The ground-state spin of Fe₆Gd as a centred wheel with 6 spokes

Sites 1…6 are Fe³⁺ (s = 5/2); site 7 is Gd³⁺ (s = 7/2). H = Σ J Sᵢ·Sⱼ over 12 bonds (model values, cm⁻¹):
J = 10 on 1–2, 1–6, 2–3, 3–4, 4–5, 5–6
J = 2 on 1–7, 2–7, 3–7, 4–7, 5–7, 6–7
Without diagonalizing, which total spin from 1/2 to 37/2 has the least energy E(S)? M is the total Sᶻ.

Bounds are rounded outwards (lower ones down, upper ones up). Differences and the percentage come from the printed bounds.

Lieb–Mattis fails on the loop 1–2–7–1, with its 3 antiferromagnetic bonds. A best collinear state turns 2, 4, 6 down and frustrates 1–7, 3–7, 5–7, for an energy −480 + 2×52.5 = −375 and |M| = 7/2.

S(A) sums the spins on the sites A, and a ⊗ b → c gives the sizes of two spins and of their sum. In a coupled state Sᵢ acts as gᵢS(A) (projection theorem), with g = 1 at first. Joining A to B adds the energy K times the product S(A)·S(B), where K = Σ J gᵢgⱼ over the bonds between them:
  Align S(2,6) to 5: g = 1/2.
  Align S(3,5) to 5: g = 1/2.
  S₁ with S(2,6), 5/2 ⊗ 5 → 5/2: product (8.75 − 8.75 − 30)/2 = −15, K = 2×10×(1/2) = 10, energy −150; g scales by (8.75 − 15)/8.75 = −5/7 and 12/7.
  S(1,2,6) with S₄, 5/2 ⊗ 5/2 → 5: product (30 − 8.75 − 8.75)/2 = 6.25, K = 0, energy 0; g scales by 1/2 and 1/2.
  S(1,2,4,6) with S(3,5), 5 ⊗ 5 → 0: product (0 − 30 − 30)/2 = −30, K = 2×10×(3/7)×(1/2) + 2×10×(1/2)×(1/2) = 65/7, energy −1950/7.
So min E ≤ −150 − 1950/7 = −3000/7, with S = 7/2 carried by S₇. A matrix-product state certifies E(5/2) ≤ −441.43. Any sector with a lower bound above that is out.

Split H − 27M into solvable pieces, whose minima add up to a lower bound. M′ is a piece's own M:
  4.5 S₁·S₂ − 9M′ is least at 5/2 ⊗ 5/2 → 1: 4.5×(−7.75) − 9×1 = −43.875; likewise S₁·S₆, S₂·S₃, S₃·S₄, S₄·S₅ and S₅·S₆
  2.25 S₁·S(2,6) is least at 5/2 ⊗ 5 → 5/2: 2.25×(−15) = −33.75; likewise S₂·S(1,3), S₃·S(2,4), S₄·S(3,5), S₅·S(4,6) and S₆·S(1,5)
  0.5 S(1,2,7)² − 4.5M′ is least at spin 7/2: 0.5×15.75 − 4.5×(7/2) = −7.875; likewise S(1,6,7)², S(2,3,7)², S(3,4,7)², S(4,5,7)² and S(5,6,7)²
Bonds in several pieces get their full J: 4.5 + 2×2.25 + 1 = 10 on 1–2; 2×1 = 2 on 1–7 (and bonds equivalent by symmetry). The pieces' fields total 2×9 + 2×4.5 = 27 on 1…6; 6×4.5 = 27 on 7. Subtract the squares' s(s+1) terms, 99.75. The sum is −6×43.875 − 6×33.75 − 6×7.875 − 99.75 = −612.75, so at M = S, E(S) ≥ −612.75 + 27S. That reaches −441.43 at S ≈ 6.35, and excludes S ≥ 13/2.

A moment bound minimizes ⟨H⟩ requiring only ⟨O†O⟩ ≥ 0 for spin polynomials O of a given degree (at degree 3, scalars and vectors on connected sites), and that S² acts as S(S+1) in the moments used. Optimality adds two facts about a sector's lowest state: ⟨[H, Sᵢ·Sⱼ×Sₖ]⟩ = 0, and ⟨[O, [H, O]]⟩ ≥ 0 for O = Σ c Sᵢ·Sⱼ. Certified bounds on E(S) (costs are for S = 5/2), with a dash where one wasn't run:
S | multiplets | degree 1 (4 moments, <0.1 s) ≥ | degree 2 (34, <0.1 s) ≥ | + optimality (34, 0.1 s) ≥ | + degree 3 (155, 0.5 s) ≥ | trial ≤
1/2 | 1184 | −517.54 | −426.44 | – | – | –
3/2 | 2240 | −527.37 | −437.82 | −437.50 | −436.67 | −436.60
5/2 | 3060 | −529.62 | −442.39 | −442.11 | −441.49 | −441.43
7/2 | 3576 | −525.01 | −440.14 | −439.90 | −439.37 | −439.34
9/2 | 3765 | −513.64 | −426.39 | – | – | –
11/2 | 3654 | −495.57 | −405.82 | – | – | –
The spins not listed are already excluded.

Degree 1 removes none; degree 2 removes S = 1/2, 3/2, 7/2, 9/2 and 11/2. E(5/2) is enclosed to 0.06 cm⁻¹ (0.014% of 441.43). So the ground state has S = 5/2, and not the collinear 7/2. The lowest level of another spin lies between −439.37 + 441.43 = 2.06 and −439.34 + 441.49 = 2.15 cm⁻¹ higher.

Uncertified mean ⟨Sᶻᵢ⟩ at M = S = 5/2 in the last relaxation (trial state in brackets): −0.12 (−0.12) on {1…6}, 3.21 (3.21) on {7}. Over all sites they add up to M, apart from rounding.